Metropolis dynamics of an Ising chain with second-neighbour coupling

Each site of an infinite chain has a spin + or −. A configuration's weight has a factor 2 for each pair of equal neighbours, 3/2 for each equal pair at distance 2 and 4 for each + spin. Each site flips at the rate min(1, new weight/old weight). Bound the generator's gap Δ in equilibrium.

All bounds are rounded outwards (lower ones down, upper ones up), and the certificate's g − Σa is rounded down. The percentage width comes from the printed bounds, as does the percentage after “at least”, which is rounded down.

Minus the generator is H = Σhᵢ, where hᵢ flips site i (the dot), and is a projector times the sum g of its two rates:
context | + → − | − → + | g
++·++ | 1/36 | 1 | 37/36
++·+− −+·++ | 1/16 | 1 | 17/16
++·−+ +−·++ | 1/9 | 1 | 10/9
++·−− +−·+− −+·−+ −−·++ | 1/4 | 1 | 5/4
+−·−+ | 4/9 | 1 | 13/9
+−·−− −−·−+ | 1 | 1 | 2
−+·+− | 9/64 | 1 | 73/64
−+·−− −−·+− | 9/16 | 1 | 25/16
−−·−− | 1 | 4/9 | 13/9

Path coupling gives Δ ≥ κ if a one-site difference between two copies always heals faster, by κ, than it spreads. It spreads to a neighbour at the difference of that neighbour's two flip rates. The worst contexts, one for each net rate:
context | healing rate | spreading rates at offsets −2,−1,1,2 | net
+−+−·++−− | 10/9 | 5/9, 0, 27/64, 5/16 | −103/576
+−−+·++−− | 17/16 | 0, 3/4, 3/16, 5/16 | −3/16
+−−−·−−−− | 13/9 | 0, 5/9, 5/9, 5/9 | −2/9
+−−+·+−−+ | 73/64 | 0, 3/4, 3/4, 0 | −23/64
−−−−·−−−− | 13/9 | 5/9, 5/9, 5/9, 5/9 | −7/9
So it fails.

On 2 free sites (in parentheses) between fixed ones, the slowest blocks of H are
++(++,+−,−+,−−)+− (and 1 more with this spectrum): [[13,−9,−4,0], [−144,160,0,−16], [−144,0,180,−36], [0,−144,−144,288]]/144, characteristic polynomial x(5184x³ − 23076x² + 31381x − 13430), eigenvalues 0, 0.950, 1.17, 2.33
++(++,+−,−+,−−)−+ (and 1 more with this spectrum): [[25,−16,−9,0], [−144,180,0,−36], [−144,0,208,−64], [0,−144,−144,288]]/144, characteristic polynomial x(5184x³ − 25236x² + 37021x − 16781), eigenvalues 0, 0.932, 1.33, 2.60
+−(++,+−,−+,−−)+− (and 1 more with this spectrum): [[145,−81,−64,0], [−576,832,0,−256], [−576,0,900,−324], [0,−576,−576,1152]]/576, eigenvalues 0, 0.932, 1.50, 2.83
−+(++,+−,−+,−−)+−: [[2,−1,−1,0], [−16,20,0,−4], [−16,0,20,−4], [0,−16,−16,32]]/16, characteristic polynomial x(4x − 5)(32x² − 108x + 73), eigenvalues 0, (27 − √145)/16, 5/4, (27 + √145)/16

On 3 free sites, the slowest blocks of H are
+−(+++,++−,+−+,+−−,−++,−+−,−−+,−−−)−− (and 1 more with this spectrum): [[289,−144,−81,0,−64,0,0,0], [−576,1044,0,−324,0,−144,0,0], [−576,0,1408,−576,0,0,−256,0], [0,−576,−576,1728,0,0,0,−576], [−576,0,0,0,1224,−324,−324,0], [0,−576,0,0,−576,1728,0,−576], [0,0,−576,0,−576,0,1728,−576], [0,0,0,−576,0,−256,−256,1088]]/576, eigenvalues 0, 0.727, 1.56, 1.81, 2.17, …
−−(+++,++−,+−+,+−−,−++,−+−,−−+,−−−)−−: [[369,−144,−81,0,−144,0,0,0], [−576,1224,0,−324,0,−324,0,0], [−576,0,1728,−576,0,0,−576,0], [0,−576,−576,1728,0,0,0,−576], [−576,0,0,0,1224,−324,−324,0], [0,−576,0,0,−576,1728,0,−576], [0,0,−576,0,−576,0,1728,−576], [0,0,0,−256,0,−256,−256,768]]/576, eigenvalues 0, 0.685, (41 − √193)/16, 1.88, 2.01, …

A short certificate, checked exactly, is M = 0.5{h₁,h₂} + 0.5{h₂,h₃} + {h₁,h₃} + ΣᵢΣ_P aᵢ(P) g(P) Pᵢ ≥ 0, where h = Σg(P) P, with one projector P for each context:
context | g | a₁, a₂, a₃ | g − Σa
++·++ | 37/36 | 0.14, 0.2, 0.14 | 0.547
++·+− | 17/16 | −0.05, 0.4, 0.17 | 0.5425
++·−+ | 10/9 | 0.4, −0.15, 0.32 | 0.541
++·−− | 5/4 | 0, 0.25, 0.46 | 0.54
+−·++ | 10/9 | 0.25, −0.13, 0.45 | 0.541
+−·+− | 5/4 | 0.1, −0.25, 0.86 | 0.54
+−·−+, −−·−− | 13/9 | 0.4, 0, 0.5 | 0.544
+−·−− | 2 | 0.4, 0, 1.06 | 0.54
−+·++ | 17/16 | 0.18, 0.4, −0.06 | 0.5425
−+·+− | 73/64 | 0, 0.64, −0.04 | 0.540625
−+·−+ | 5/4 | 0.8, −0.2, 0.11 | 0.54
−+·−− | 25/16 | 0.3, 0.5, 0.22 | 0.5425
−−·++ | 5/4 | 0.48, 0.24, −0.01 | 0.54
−−·+− | 25/16 | 0.2, 0.5, 0.32 | 0.5425
−−·−+ | 2 | 1, 0.05, 0.41 | 0.54
The anticommutators have total weight 1 at each distance up to 2, as in H², and farther terms commute and have products ≥ 0. So the translates of M add up to at most H² − 0.54H, and Δ ≥ 0.54.

The transfer matrix on ++, +−, −+, −− is [[24,2,0,0], [0,0,12,4], [16,3,0,0], [0,0,8,6]]/2. From x⁴ − 15x³ + 27x² + 75x − 100 = 0 its top eigenvalue is 12.38, with left vector (1, 0.08656, 0.04790, 0.01845) and right (1, 0.3832, 0.6925, 0.2952). Unrounded, these give P(+++) = 0.904, P(++−) = 0.0289, P(+−+) = 0.0271, P(+−−) = 0.00385, P(−++) = 0.0289, P(−+−) = 0.00207, P(−−+) = 0.00385, P(−−−) = 0.00123, which add up to 1 before rounding.

Upper bounds. A test function Σₓe^(ikx)uₓ gives Δ ≤ f/S, its Dirichlet form over its variance, per site. Below, [w] is 1 where the string w occurs and 0 elsewhere. For u = spin at k = 0, f sums probability × rate × |change|² over one direction of each move that contributes: +(−→+) 0.0309 × 1 × 4; −(−→+)+ 0.00385 × 1 × 4; +−(−→+)− 0.000933 × 1 × 4; −−(−→+)−+ 0.000226 × 1 × 4; −−(−→+)−− 0.0000723 × 4/9 × 4. S is the Fourier sum of the covariances at all distances, and both come from unrounded values. The best few distinct bounds from each length of string, with k the best multiple of π/2 or π/3 for each u:
u | mean | covariance at distance 0, 1, … | k | S | f | Δ ≤
spin | 0.928 | 0.139, 0.0151, 0.00803 | 0 | 0.190 | 0.144 | 0.758
[++] | 0.933 | 0.0625, 0.0336, 0.00564 | 0 | 0.1467 | 0.1161 | 0.792
[+−] | 0.0309 | 0.0300, −0.000958, 0.000859 | 0 | 0.02992 | 0.02829 | 0.946
[+++] | 0.904 | 0.0867, 0.0587, 0.0316 | 0 | 0.283 | 0.233 | 0.824
[++−] | 0.0289 | 0.0280, −0.000834, −0.000834 | 0 | 0.02437 | 0.02422 | 0.994
[++++] | 0.876 | 0.108, 0.0814, 0.0551, 0.0296 | 0 | 0.4557 | 0.3874 | 0.851
Optimizing u on 3, 4, 5, 7, 9 sites (4, 8, 16, 64, 256 parameters, 0.4 s) gives Δ ≤ 0.7560, 0.7543, 0.75390, 0.75384, 0.75383 at k = 0.

Lower bounds. Let εₘ be the least nonzero level of m consecutive terms with the worst fixed boundary. Terms more than 2 apart commute, so their products are ≥ 0, and ‖h‖ ≤ 2. Squaring the block and adding its translates, as Knabe did, then gives Δ ≥ (mεₘ − 2² × 2)/(m − 2), which no length below makes positive. More flexibly, a semidefinite program makes Σᵢⱼhᵢhⱼ/(m − |i − j|) − γΣhᵢ/m + Y⊗1 − 1⊗Y ≥ 0 on the block, where Y acts on the excited states of m − 1 terms, within each class of strings that they connect. Over all translates Y cancels and only distant products are missing, so H² ≥ γH and Δ ≥ γ.
m | largest matrix | εₘ ≥ | that boundary | unknowns in Y | γ | seconds
3 | 8 | 0.6847 | −−…−− | 96 | 0.555 | 0.07
4 | 16 | 0.6135 | −−…−− | 448 | 0.712 | 0.1
5 | 32 | 0.6196 | −−…−− | 1920 | 0.7487 | 2
6 | 64 | 0.6434 | −−…−− | 7936 | 0.75305 | 89
7 | 128 | 0.6662 | −−…−− | – | not run | 0.1
8 | 256 | 0.6830 | −−…−− | – | not run | 0.5

What mattered at m = 5. Each version of that inequality is limited by a worst block state (uncertified), whose products at distance 0, 1, … add up to about the best γ, in units of its energy. With Y = 0 it has 11, 23, 32, 23, 11% of its energy on successive terms, whereas Y forces equal shares.
version | % of its energy in the leading contexts | products by distance | γ
Y = 0 | ++·−−: 17, −−·++: 17, ++·+−: 11, −+·++: 11, the rest: 44 | 1.291, −0.615, −0.301, 0.016, 0.003 | 0.394
no products beyond distance 2 | ++·++: 26, ++·+−: 9, −+·++: 9, ++·−−: 7, the rest: 49 | 1.215, −0.394, −0.190 | 0.631
full | ++·++: 62, ++·−+: 8, +−·++: 8, ++·+−: 6, the rest: 17 (100% in all before rounding) | 1.081, −0.231, −0.108, 0.003, 0.003 | 0.7487

So 0.75305 ≤ Δ ≤ 0.75383, a width of 0.10% of the upper bound. The level ε₈ ≤ 0.6831, with 5, 11, 17, 17, 17, 17, 11, 5% of its energy on successive terms, lies at least 9.2% below Δ: the ends put it inside the bulk gap.